Flux 0 or π in the spinless t–V model on the distorted diamond chain

Spinless fermions move on an infinite one-dimensional lattice with sites A, B and C in each cell. Each cell's bonds, with the far end's cell offset in brackets, are of two types:
  α (strong sides): A–B, C–A(1), with t = 1, V = 6
  β (weak sides): A–C, B–A(1), with t = 0.5, V = 3
Coordination numbers are 4 for A, and 2 for B and C.

  H = Σ_bonds [−t T_ij + V n_i n_j],

with T_ij = c†_i c_j + h.c. and n_i = c†_i c_i. In a second model t has the opposite sign on A–C, in every cell. Which has the lower ground-state energy per site e, at n = 1/6, 1/3, 1/2, 2/3 and 5/6 fermions per site?

Bounds are rounded outwards (lower ones down, upper ones up), and a tiny safety margin can shift even round values. Gaps come from the printed numbers.

Only the product of signs around a ring matters. The mean diagonal element of the k-th power of the matrix −t_ij sums closed walks of k steps. For k = 2 to 6 it is 5/3, 0, 5.5, 0 and 245/12 in the first model, and 5/3, 0, 25/6, 0 and 125/12 in the second, so rings of four sites tell them apart.

Lower bounds come from Anderson's argument. In a symmetry-averaged state equivalent terms have equal means, so one cell of H − μ Σ n_i has the same mean as any cluster operator h with the same total coefficient for each type of term. That mean is at least the lowest level of h over all particle numbers. The equivalent sites are B ~ C. In the second model the symmetries may change signs of c, so within a type a hopping on a reversed bond counts with a minus sign. The coefficients are optimized on the sites A0 B0 C0 A1 B1 C1, and then on A0 B0 C0 A1 B1 C1 A2 B2 C2 A3 B3 C3 A4, in 1 s a point. Sites are named by position, so B1 is site B of cell 1. Upper bounds are from matrix-product states of bond dimension up to 56. The gap between the two is given relative to the energy that the upper bound gains over uncorrelated sites, filled at random.

For the first model at n = 1/2, with sites numbered from 1 as listed, the coefficients on six sites, at μ = 0.81, round to
  h = −0.27 T_12 − 1.18 T_34 − 0.55 T_45 − 0.2 T_13 − 0.56 T_24 − 0.24 T_46 + 2.14 n_1 n_2 + 1.72 n_3 n_4 + 8.14 n_4 n_5 + 2.13 n_1 n_3 + 2.29 n_2 n_4 + 1.58 n_4 n_6 − 0.33 n_1 − 0.48 n_4 − 0.52 n_2 − 0.23 n_3 − 0.42 n_5 − 0.45 n_6.
With 0, 1, 2, … fermions the lowest levels are about 0.00, −1.863, −1.867, −1.868, −1.869, 2.09, 15.57. The proved minimum gives e ≥ [−1.8688 + 0.81 × 1.5]/3 ≥ −0.2180. A separate certificate, not shown, has less rounded coefficients, and its own minimum over all particle numbers gives −0.2176.

For the second, the coefficients on six sites, at μ = 0.83, round to
  h = −0.28 T_12 − 1.11 T_34 − 0.61 T_45 + 0.14 T_13 − 0.51 T_24 + 0.35 T_46 + 1.83 n_1 n_2 + 3.31 n_3 n_4 + 6.86 n_4 n_5 + 2.19 n_1 n_3 + 2.6 n_2 n_4 + 1.21 n_4 n_6 − 0.24 n_1 − 0.59 n_4 − 0.41 n_2 − 0.36 n_3 − 0.44 n_5 − 0.45 n_6.
The levels are about 0.00, −1.902, −1.901, −1.902, −1.905, 1.89, 15.51. The proved minimum gives e ≥ [−1.9049 + 0.83 × 1.5]/3 ≥ −0.2200. A separate certificate with less rounded coefficients gives −0.2196.

The table's other lower bounds, including all those on 13 sites, come from separate certificates that are not shown. Unless stated otherwise, what follows uses the better lower bound in each row.
n | model | lower bound, 6 sites | lower bound, 13 sites | upper bound | uncorrelated sites | gap
1/6 | first | −0.3536 | −0.3152 | −0.3080 | 0.1667 | 1.5%
1/6 | second | −0.2636 | −0.2636 | −0.2635 | 0.1667 | 0.023%
1/3 | first | −0.3494 | −0.3202 | −0.3161 | 0.6667 | 0.42%
1/3 | second | −0.3490 | −0.3328 | −0.3311 | 0.6667 | 0.17%
1/2 | first | −0.2176 | −0.1956 | −0.1253 | 1.5000 | 4.3%
1/2 | second | −0.2196 | −0.2023 | −0.1278 | 1.5000 | 4.6%
2/3 | first | −0.0661 | −0.0657 | −0.0655 | 2.6667 | 0.0073%
2/3 | second | −0.0661 | −0.0660 | −0.0659 | 2.6667 | 0.0037%
5/6 | first | 2.9208 | 2.9350 | 2.9364 | 4.1667 | 0.11%
5/6 | second | 2.9549 | 2.9550 | 2.9551 | 4.1667 | 0.0083%

The second energy minus the first lies, at
  n = 1/6: between −0.2636 + 0.3080 = 0.0444 and −0.2635 + 0.3152 = 0.0517, so the first model is lower.
  n = 1/3: between −0.3328 + 0.3161 = −0.0167 and −0.3311 + 0.3202 = −0.0109, so the second model is lower.
  n = 1/2: between −0.2023 + 0.1253 = −0.077 and −0.1278 + 0.1956 = 0.0678, so these bounds do not decide. The trial energies differ by −0.0025.
  n = 2/3: between −0.0660 + 0.0655 = −0.0005 and −0.0659 + 0.0657 = −0.0002, so the second model is lower.
  n = 5/6: between 2.9550 − 2.9364 = 0.0186 and 2.9551 − 2.9350 = 0.0201, so the first model is lower.
The 6-site bounds already decide n = 1/6 and 5/6. By continuity the two energies cross between n = 1/6 and 1/3, and between n = 2/3 and 5/6.